The head of the 2 ← 0 band of ⁸⁹Y²H

For the ¹Σ⁺ state of ⁸⁹Y²H, let ρ = r/(1.933 Å) > 0 be the scaled bond length and z = 1 − 1/ρ. At rotational quantum number J, in cm⁻¹,

H_J = 2.291(−d²/dρ² + J(J + 1)/ρ²) + V, V = 127400z² − 14000z³ − 111000z⁴ − 44000z⁵ + 310000z⁶.

The constant B = 2.291 belongs to the reduced mass 1.9695 u. V was fitted to CCSD(T)/def2-TZVPP energies from 1.48 to 2.81 Å (rms error 8 cm⁻¹ about its unrounded minimum) and made to keep a single well outside that range; the rounded numbers define H_J.

Its eigenvalues are E(v, J), v = 0, 1, …. The R branch has lines R(J) = E(2, J + 1) − E(0, J). Find a J at which they stop rising and turn back, and prove it. All claims are about this model, not about experiment.

Bounds, including derived ones, are rounded outwards (lower ones down, upper ones up). Widths come from the rounded bounds, not all of which are printed.

An uncertified grid solution has rotational constants B₀ = 2.27477 and B₂ = 2.20988. With m = J + 1 the lines are then near 2098.29 + 4.48465m − 0.06489m², highest at J ≈ 33.6. The centrifugal term −4Dm³, with D = 2.291²/127400 = 4.12×10⁻⁵, moves this to 29.9, and the grid's own lines peak at J = 30. A proof needs opposite signs for

R(30) − R(29) = E(2, 31) − E(2, 30) − E(0, 30) + E(0, 29),
R(31) − R(30) = E(2, 32) − E(2, 31) − E(0, 31) + E(0, 30).

Upper bounds alone decide neither. Sharp lower bounds up to v = 2 need a rough one on v = 3. Sturm's theorem gives V ≥ 105000(z + 0.003)² − 6 on z < 1. This Kratzer potential has the exact levels 105000·1.003²·(1 − g/n²) − 6, with g = 105000/2.291 = 45831.5146 and n = v + ½ + √(g + (J + ½)²). Hence E(3, 29) ≥ 5240 (n = 219.605911), E(3, 30) ≥ 5367 (n = 219.744687), E(3, 31) ≥ 5497 (n = 219.887996) and E(3, 32) ≥ 5632 (n = 220.035828).

At J = 31, the 3 functions ρ^(234.4 + k) exp(−227ρ), k = 0, 1, 2, have Ritz values θ = 2754.185, 3781.437, 4788.102, rounded up. The residuals (H − θᵢ)φᵢ of the Ritz vectors have the Gram matrix

G ≈ [29.19, 9.920, −6.085; 9.920, 128.9, 1.666; −6.085, 1.666, 281.2].

The distances to 5497 are d = 2743, 1716, 708.9. Lehmann's lower bounds are the eigenvalues of the matrix form of Temple's formula,

θᵢδᵢⱼ − Gᵢⱼ/√(dᵢdⱼ) ≈ [2754.173, −0.005, 0.004; −0.005, 3781.362, −0.002; 0.004, −0.002, 4787.705],

namely E(0, 31) ≥ 2754.173, E(1, 31) ≥ 3781.361 and E(2, 31) ≥ 4787.704.

The table's first two rows take their upper bounds from ρ^234.4 to ρ^236.4, times exp(−227ρ), and each later row adds one power at either end. Widths of enclosures are relative to 2B = 4.582, the spacing of lines near the band's origin. Bounds that are not printed are kept to 6 decimals. Lehmann's times leave out optimizing the Kratzer potential and the exponents.

lower bounds | width of E(0, 31) | width of E(2, 31) | R(30) − R(29) | R(31) − R(30) | time
Kratzer | 995% | 4530% | [−254, 254] | [−253, 254] | 200 ms
Lehmann, 3 functions | 0.26% | 8.7% | [−0.8, 0.7] | [−0.8, 0.9] | 30 ms
Lehmann, 5 functions | 0.0036% | 8.1% | [−0.30, 0.45] | [−0.47, 0.29] | 20 ms
Lehmann, 7 functions | 4.4×10⁻⁵% | 0.0038% | [0.07236, 0.07292] | [−0.08667, −0.08619] | 30 ms
Lehmann, 9 functions | 2.2×10⁻⁵% | 0.0020% | [0.07248, 0.07268] | [−0.08648, −0.08629] | 50 ms

Both signs are first decided with 7 functions. The last row gives

J | E(0, J) | E(2, J + 1) | R(J)
29 | [2485.815117, 2485.815118] | [4655.804166, 4655.804264] | [2169.989048, 2169.989147]
30 | [2617.942161, 2617.942162] | [4788.003790, 4788.003881] | [2170.061628, 2170.061720]
31 | [2754.174554, 2754.174555] | [4924.149801, 4924.149886] | [2169.975246, 2169.975332]

So the R branch of ⁸⁹Y²H turns back at J = 30, about 71.8 cm⁻¹ above the band's origin. The rigid estimate 33.6 is 4 lines too late, and the corrected one, 29.9, names the right line.

Gaps and ratios use the printed bounds unless stated. Intermediate decimals and uncertified values are each rounded from full precision, but the formula for the lines and both estimates of J use the printed constants.